A particle in a polyiamond of 25 triangles

·· ▲A ▼B ▲C ▼D ▲E ▼F ··
·· ▼G ▲H ▼I ▲J ▼K ▲L ▼M
▼N ▲O ▼P ▲Q ▼R ▲S ▼T ▲U
·· ·· ▲V ▼W ▲X ▼Y ·· ··

These equilateral triangles of side 1 are joined along their common edges. Bound the lowest eigenvalue λ₁ of the continuum −∇² with hard walls. How much must be known about the higher levels?

Bounds are rounded outwards (lower ones down, upper ones up), and the tabulated levels μ are rounded down and Ritz values up. Gaps come from the printed bounds.

The area is 25√3/4, so Faber–Krahn gives λ₁ ≥ 1.678. Along the three lattice directions, chord lengths ℓ are at most (4, 4, 4) in J, Q and R; (4, 4, 3) in H, I, K, P and S; (4, 3, 3) in C, E, L and T. Each chord costs at least π²/ℓ², |∇ψ|² is 2/3 of the three squared derivatives' sum, and no triangle, listed or not, has a smaller Σ1/ℓ² than the first, so λ₁ ≥ (2π²/3)(1/16 + 1/16 + 1/16) ≥ 1.233.

Crouzeix–Raviart functions are linear on each triangle and match only at edge midpoints. Their lowest level μ obeys μu = 16u − 4s, where s sums u over the other edges of an edge's two triangles. By Collatz–Wielandt, the largest s/u for any positive u on the 29 inner edges bounds μ from below:

edge | u | s | s/u ≤
AB | 13 | 15 + 30 = 45 | 3.462
AG | 15 | 13 + 39 = 52 | 3.467
BC | 30 | 13 + 34 + 59 = 106 | 3.534
CD | 34 | 30 + 59 + 32 = 121 | 3.559
CI | 59 | 30 + 34 + 66 + 81 = 211 | 3.577
DE | 32 | 34 + 25 + 55 = 114 | 3.563
EF | 25 | 32 + 55 = 87 | 3.480
EK | 55 | 32 + 25 + 79 + 60 = 196 | 3.564
GH | 39 | 15 + 66 + 57 = 138 | 3.539
HI | 66 | 59 + 39 + 57 + 81 = 236 | 3.576
HP | 57 | 39 + 66 + 37 + 62 = 204 | 3.579
IJ | 81 | 59 + 66 + 79 + 86 = 290 | 3.581
JK | 79 | 55 + 81 + 86 + 60 = 282 | 3.570
JR | 86 | 81 + 79 + 76 + 72 = 308 | 3.582
KL | 60 | 55 + 79 + 31 + 49 = 214 | 3.567
LM | 31 | 60 + 49 = 109 | 3.517
LT | 49 | 60 + 31 + 54 + 29 = 174 | 3.552
NO | 11 | 37 | 3.364
OP | 37 | 57 + 11 + 62 = 130 | 3.514
PQ | 62 | 57 + 37 + 76 + 52 = 222 | 3.581
QR | 76 | 86 + 62 + 52 + 72 = 272 | 3.579
QW | 52 | 62 + 76 + 22 + 26 = 186 | 3.577
RS | 72 | 86 + 76 + 54 + 41 = 257 | 3.570
ST | 54 | 49 + 72 + 41 + 29 = 191 | 3.538
SY | 41 | 72 + 54 + 19 = 145 | 3.537
TU | 29 | 49 + 54 = 103 | 3.552
VW | 22 | 52 + 26 = 78 | 3.546
WX | 26 | 52 + 22 + 19 = 93 | 3.577
XY | 19 | 41 + 26 = 67 | 3.527

So μ ≥ 16 − 4×154/43 = 72/43, from JR. Liu's bound 1/λ₁ ≤ 1/μ + (0.1893h)² allows for what such functions miss on triangles of side h. With h = 1 it gives λ₁ ≥ 1.579. From above, take a continuous piecewise linear ψ with these values on the lattice with h = 1/2, where dots lie on the wall:

         ·   ·   ·   ·   ·   ·   ·
       ·   4   7   8   7   3   ·
     ·   4  10  14  14  10   ·   ·   ·
       ·   8  15  19  17  10   4   ·
 ·   ·   ·  11  17  19  15   8   ·
   ·   1   4  11  16  15   9   3   ·
     ·   ·   ·   9  11   8   ·   ·   ·
           ·   3   5   5   ·
         ·   ·   ·   ·   ·

With Σψ² = 3944 and Σψψ′ = 10240 over neighbouring pairs, λ₁ ≤ 32(11832 − 10240)/(11832 + 10240) ≤ 2.309. On finer meshes, the same two methods give:

h | edges | μ | lower | upper | gap/upper | time
1/2 | 133 | 1.952 | 1.918 | 2.299 | 17% | 10 ms
1/4 | 566 | 2.0384 | 2.029 | 2.168 | 6.4% | 20 ms
1/8 | 2332 | 2.0727 | 2.070 | 2.124 | 2.5% | 50 ms
1/16 | 9464 | 2.08668 | 2.086 | 2.108 | 1.0% | 0.6 s (also bounding λ₂ to λ₅)

The finest mesh also proves λ₂ ≥ ρ = 4.82. For a normalized trial state u of energy Λ < ρ and a field σ with div σ = −Λu, let η² = ∫|σ − ∇u|². Lehmann–Goerisch gives 1/λ₁ ≤ 1/Λ + ρη²/(Λ²(ρ − Λ)).

degree | triangles | η² | lower | upper Λ | gap/upper | time
2 | 100 | 0.039 | 2.056 | 2.1242 | 3.2% | 20 ms
4 | 100 | 0.010 | 2.085 | 2.103 | 0.86% | 20 ms
2 | 208, graded | 0.0054 | 2.0918 | 2.1014 | 0.46% | 20 ms
4 | 316, graded | 4.7×10⁻⁵ | 2.096576 | 2.0966601 | 0.0040% | 60 ms

Keep degree 4 without grading, whose lowest Ritz values are 2.103, 4.836, 5.581 and 8.735. With n states, ρ must bound level n + 1 and exceed the n-th of these.

n | source of ρ | ρ | λ₁ ≥ | gap/2.103
1 | two equal discs (Krahn–Szegő) | 3.35 | 2.076 | 1.3%
1 | h = 1/2 | 4.45 | 2.083 | 0.95%
1 | h = 1/4 | 4.71 | 2.084 | 0.90%
1 | h = 1/16 | 4.82 | 2.085 | 0.86%
2 | h = 1/16 | 5.51 | 2.086 | 0.81%
4 | h = 1/16 | 8.80 | 2.089 | 0.67%